Lattice gas on the Shastry–Sutherland lattice, with V₁, V₂ and V₅

The infinite Shastry–Sutherland lattice has sites (1,−2), (−2,−1), (2,1), (−1,2), repeated with periods (6,0) and (0,6), with metric R² = x² + y². Each site has an occupation n = 0 or 1, and H = Σ V nᵢnⱼ, counting each pair once, with couplings labelled by symmetry class.

class | R² | example | pairs per site
1 | 8 | (4,−1) to (2,1) | 1/2
2 | 10 | (2,1) to (−1,2) | 2
5 | 34 | (1,−2) to (−4,1) | 2

Bound the least energy per site E₀ at each density θ from 0 to 1/2, for (V₁, V₂, V₅) = (4, −2, 1), (5, 2, −3) and (−3, 3, −1).

With spatial averages θ = ⟨n⟩ and P = ⟨nᵢnⱼ⟩, the energy per site is E = (1/2)V₁P₁ + 2V₂P₂ + 2V₅P₅. An inequality that holds in every state of a small cluster can be averaged over all the cluster's symmetry images. That makes it a linear constraint on these moments in any configuration, periodic or not. Below, a, b, c, … are the values on a cluster's sites, in order, and brackets give the classes of their pairs. Coexisting domains of two structures attain the chord between their points (θ, E). Kanamori's method proves a chord to be E₀ by writing E minus the chord as a sum of nonnegative terms.

For (4, −2, 1), E = 2P₁ − 4P₂ + 2P₅. A search of periodic cells suggests these structures, with moments (θ, P₁, P₂, P₅):
I: the empty lattice; (0, 0, 0, 0); E = 0
II: particles only where y ≡ 1, 2 mod 9 (12-site cell); (1/3, 0, 1/6, 0); E = −2/3
III: particles only where y ≡ 1, 2, 4, 5 mod 12 (8-site cell); (1/2, 1/4, 3/8, 1/8); E = −3/4

On the triangle a (2,1), b (−1,2), c (1,4) [bc in class 1; ab, ac in 2], the integer N = b+c−a has ⟨N⟩ = θ and ⟨N²⟩ = 3θ + 2P₁ − 4P₂, so N(N−1) ≥ 0 gives L₁ = θ + P₁ − 2P₂ ≥ 0.
Chord I–II is exact, as E + 2θ = 2L₁ + 2P₅ ≥ 0.
On the triangle a (4,−1), b (−1,2), c (1,4) [bc in 1; ab, ac in 5], (a+b+c−1)(a+b+c−2) ≥ 0 gives L₂ = 1 − 3θ + P₁ + 2P₅ ≥ 0.
On a (4,−1), b (2,1), c (−1,2), d (1,4) [ab, cd in 1; bc, bd in 2; ac, ad in 5], N = a−b+c+d has ⟨N⟩ = 2θ and ⟨N²⟩ = 4θ − 4P₂ + 4P₅, so N(N−1) ≥ 0 gives L₃ = θ − 2P₂ + 2P₅ ≥ 0.
Chord II–III is exact, as E − (−(1/2)θ − 1/2) = (3/2)L₁ + (1/2)L₂ + (1/2)L₃ ≥ 0.

So at chemical potential μ the ground state has θ = 1/3 for −2 < μ < −1/2. A linear program at fixed θ also bounds E₀, starting from the range that the one-site moment leaves each term alone (Fréchet's inequalities). The table gives its bound at the θ of II and III as larger clusters are admitted, and the worst gap there, relative to the 3/4 by which III beats a random arrangement with the same θ, which has E = 0.

θ | 1/3 | 1/2 | gap
each term alone (Fréchet) | −4/3 | −2 | 167%
plus L on ≤ 3 sites | −2/3 | −1 | 33%
plus L on ≤ 4 sites | −2/3 | −3/4 | 0

For (5, 2, −3), E = (5/2)P₁ + 4P₂ − 6P₅. The candidates are:
I: θ = 0, E = 0
IV: particles only where y ≡ 1, 5 mod 9 (12-site cell); (1/3, 0, 0, 1/6); E = −1
V: particles only where y ≡ 1, 5, 8, 10 mod 12 (8-site cell); (1/2, 1/4, 1/8, 3/8); E = −9/8

On the sites of L₂, (b+c−a)(b+c−a−1) ≥ 0 gives L₄ = θ + P₁ − 2P₅ ≥ 0.
On the sites of L₃, N = b+c+d−a has ⟨N⟩ = 2θ and ⟨N²⟩ = 4θ + 4P₂ − 4P₅, so N(N−1) ≥ 0 gives L₅ = θ + 2P₂ − 2P₅ ≥ 0.
Chord I–IV is exact, as E + 3θ = (5/2)L₄ + (1/2)L₅ + 3P₂ ≥ 0.
On the sites of L₁, (a+b+c−1)(a+b+c−2) ≥ 0 gives L₆ = 1 − 3θ + P₁ + 2P₂ ≥ 0.
Chord IV–V is exact, as E − (−(3/4)θ − 3/4) = (7/4)L₄ + (5/4)L₅ + (3/4)L₆ ≥ 0.
So θ = 1/3 for −3 < μ < −3/4. At θ = 1/2 the linear program's bound, with Fréchet's inequalities always kept, drops from −9/8 to −2 without L₄, −7/4 without L₅ and −3/2 without L₆. No other single L matters there.

For (−3, 3, −1), E = −(3/2)P₁ + 6P₂ − 2P₅. The candidates are:
I: θ = 0, E = 0
VI: particles only where x − y ≡ 0, 1, 8 mod 9 (12-site cell); (1/3, 1/6, 0, 1/6); E = −7/12
VII: particles only where x ≡ 0 mod 2 (4-site cell); (1/2, 1/2, 0, 0); E = −3/4

On (4,−1), (2,1), (−1,2) [ab in 1; bc in 2; ac in 5], (b+c−a)(b+c−a−1) ≥ 0 gives L₇ = θ − P₁ + P₂ − P₅ ≥ 0.
Chord I–VI is exact, as E + (7/4)θ = (1/4)L₅ + (3/2)L₇ + 4P₂ ≥ 0.
On a (1,−2), b (−2,−1), c (2,1), d (−1,2), e (1,4), add these lines, whose means follow the arrows:
  b − (a + c + d) → −2θ
  2ce + ab + ac + bd + cd → 6P₂
  −2be → −2P₅
  ad − bc → 0, in a further class 3, with R² = 20
Over 2⁵ states the least sum is −1, so L₈ = 1 − 2θ + 6P₂ − 2P₅ ≥ 0.
Chord VI–VII is exact, as E − (−θ − 1/4) = (3/2)L₇ + (1/4)L₈ + 3P₂ ≥ 0.
So θ = 1/3 for −7/4 < μ < −1.

The searches whose results were kept took 0.03 s, with candidate clusters and inequalities already listed.